Bounds on the spread of a π₂ hole in isoquinoline

Isoquinoline, C₉H₇N, has the SMILES c1ccc2cnccc2c1, whose order numbers its heavy atoms. It is held planar, with these (y, z) in Å: C1 (0.61, −2.25), C2 (−0.81, −2.22), C3 (−1.48, −1.02), C4 (−0.76, 0.20), C5 (−1.40, 1.47), N6 (−0.76, 2.63), C7 (0.60, 2.59), C8 (1.34, 1.43), C9 (0.67, 0.18), C10 (1.34, −1.08). Hydrogens lie on the outer bisectors, with C–H = 1.09 Å. Ĥ is the Coulomb Hamiltonian of 8 of its 10 valence π electrons (60 electrons in all are frozen) in 8 orbitals: π₂² π₃² π₄² π₅² of Hartree–Fock (RHF) in 6-31G, and the lowest 4 of the 5 virtual π combinations closest to the STO-3G space. Its rounded integrals define a finite-basis problem, not the continuum one. Energies are in eV, with totals counted from E(RHF) = −399.189 Eh. The Fock levels are π₂ −13.04 (21% on N6), π₃ −10.93 (22% on C8), π₄ −9.43 (25% on C4), π₅ −8.25 (19% on C10), π₆ 4.04 (22% on C5), π₇ 5.13, π₈ 7.49 and π₉ 9.56. Percentages are uncertified weights of orbitals on atoms and, below, of vectors in excitations i → a of the RHF determinant (only the largest are listed).

ψ is the lowest of 1764 ¹A′ states (in Cs). An electron is suddenly removed from π₂. Bound the probability F(t) that the ion is left less than t above ψ, from k Lanczos steps on the normalized hole state. Their diagonal and off-diagonal elements a_k and b_k are fixed by its first 2k energy moments (ψ comes from an untimed, verified diagonalization). Bounds are rounded outwards. Widths are taken from the printed bounds; other table entries, intermediate steps and diagnostics use unrounded values.

The π₂ spin orbital has occupation 0.9833, and its hole spreads over 2352 ²A″ states with mean a₁ = 13.362, against Koopmans' 13.04. The variance, b₁² = 2.629², is 24% π₄ π₅ → π₇, 15% π₄² → π₆ and 8.7% π₃ π₅ → π₈. By Cantelli, F(9) ≤ 2.629²/(2.629² + 4.362²) ≈ 0.267 and F(21) ≥ 7.638²/(2.629² + 7.638²) > 0.893.

With a₂ = 20.378 and b₂ = 5.451, the orthonormal polynomials at t = 15 are p₁ = 1.638/2.629 = 0.6231 and p₂ = (−5.378×0.6231 − 2.629)/5.451 = −1.0971. So a line at 15 can hold at most 1/(1 + 0.6231² + 1.0971²) ≈ 0.386. It does so when the Lanczos matrix is extended to 3×3 with the diagonal element 15 − 5.451×0.6231/(−1.0971) ≈ 18.1, which gives the rounded weights 0.5839 at 11.7, 0.3859 at 15 and 0.0302 at 25.2. By the Chebyshev–Markov–Stieltjes inequalities, its weight below t, without and with that line, encloses the true one: F(15) is in [0.583, 0.970]. No gap is needed.

The chain goes on with (a, b) = (29.9, 8.1), (33.8, 13.3), …, and 32 steps take 110 ms. The table bounds F(t), and its last row the most that any cell of a fine partition of the energy axis can hold:
t | k = 1 | k = 2 | k = 4 | k = 8 | k = 16 | k = 32
9 | [0, 0.267] | [0, 0.080] | [0, 0.007] | [0, 0.002] | [0, 0.001] | [0, 0.001]
11 | [0, 0.554] | [0, 0.341] | [0, 0.077] | [0, 0.029] | [0.001, 0.006] | [0.001, 0.003]
12 | [0, 0.789] | [0, 0.732] | [0, 0.615] | [0, 0.534] | [0.001, 0.169] | [0.002, 0.012]
13 | [0, 0.982] | [0.040, 0.945] | [0.462, 0.866] | [0.607, 0.844] | [0.771, 0.820] | [0.797, 0.805]
14 | [0.055, 1] | [0.353, 0.962] | [0.705, 0.879] | [0.751, 0.856] | [0.799, 0.829] | [0.812, 0.823]
15 | [0.279, 1] | [0.583, 0.970] | [0.766, 0.896] | [0.786, 0.874] | [0.808, 0.842] | [0.819, 0.827]
17 | [0.656, 1] | [0.772, 0.986] | [0.807, 0.958] | [0.815, 0.943] | [0.822, 0.924] | [0.832, 0.903]
21 | [0.893, 1] | [0.894, 1] | [0.935, 0.998] | [0.948, 0.996] | [0.958, 0.992] | [0.967, 0.985]
any one line | ≤ 1 | ≤ 0.93 | ≤ 0.85 | ≤ 0.82 | ≤ 0.81 | ≤ 0.80

Diagonalization (uncertified) finds the main lines 0.80 at 12.22 (74% π₂ hole), 0.020 at 13.53 (59% π₅² → π₆), 0.046 at 17.23 (35% π₄ π₅ → π₇) and 0.031 at 18.67 (27% π₃² → π₆). The widest interval left, at t = 17, is 0.23 eV from the line at 17.23. By k = 32, at least 20% of the π₂ hole is provably outside its strongest line.

For each hole, the same bounds on F at a window's two ends bound the weight in it:
hole | occupation | a₁ | b₁ | k | heaviest Ritz line | window | weight in it
π₂ | 0.983 | 13.36 | 2.63 | 32 | 0.797 at 12.22 | 10 to 14 | [0.810, 0.821]
π₃ | 0.976 | 11.38 | 2.37 | 32 | 0.924 at 10.78 | 9 to 13 | [0.925, 0.926]
π₄ | 0.968 | 10.03 | 2.56 | 32 | 0.951 at 9.49 | 7 to 11 | [0.951, 0.952]
π₅ | 0.957 | 8.98 | 2.67 | 32 | 0.957 at 8.44 | 6 to 10 | [0.957, 0.958]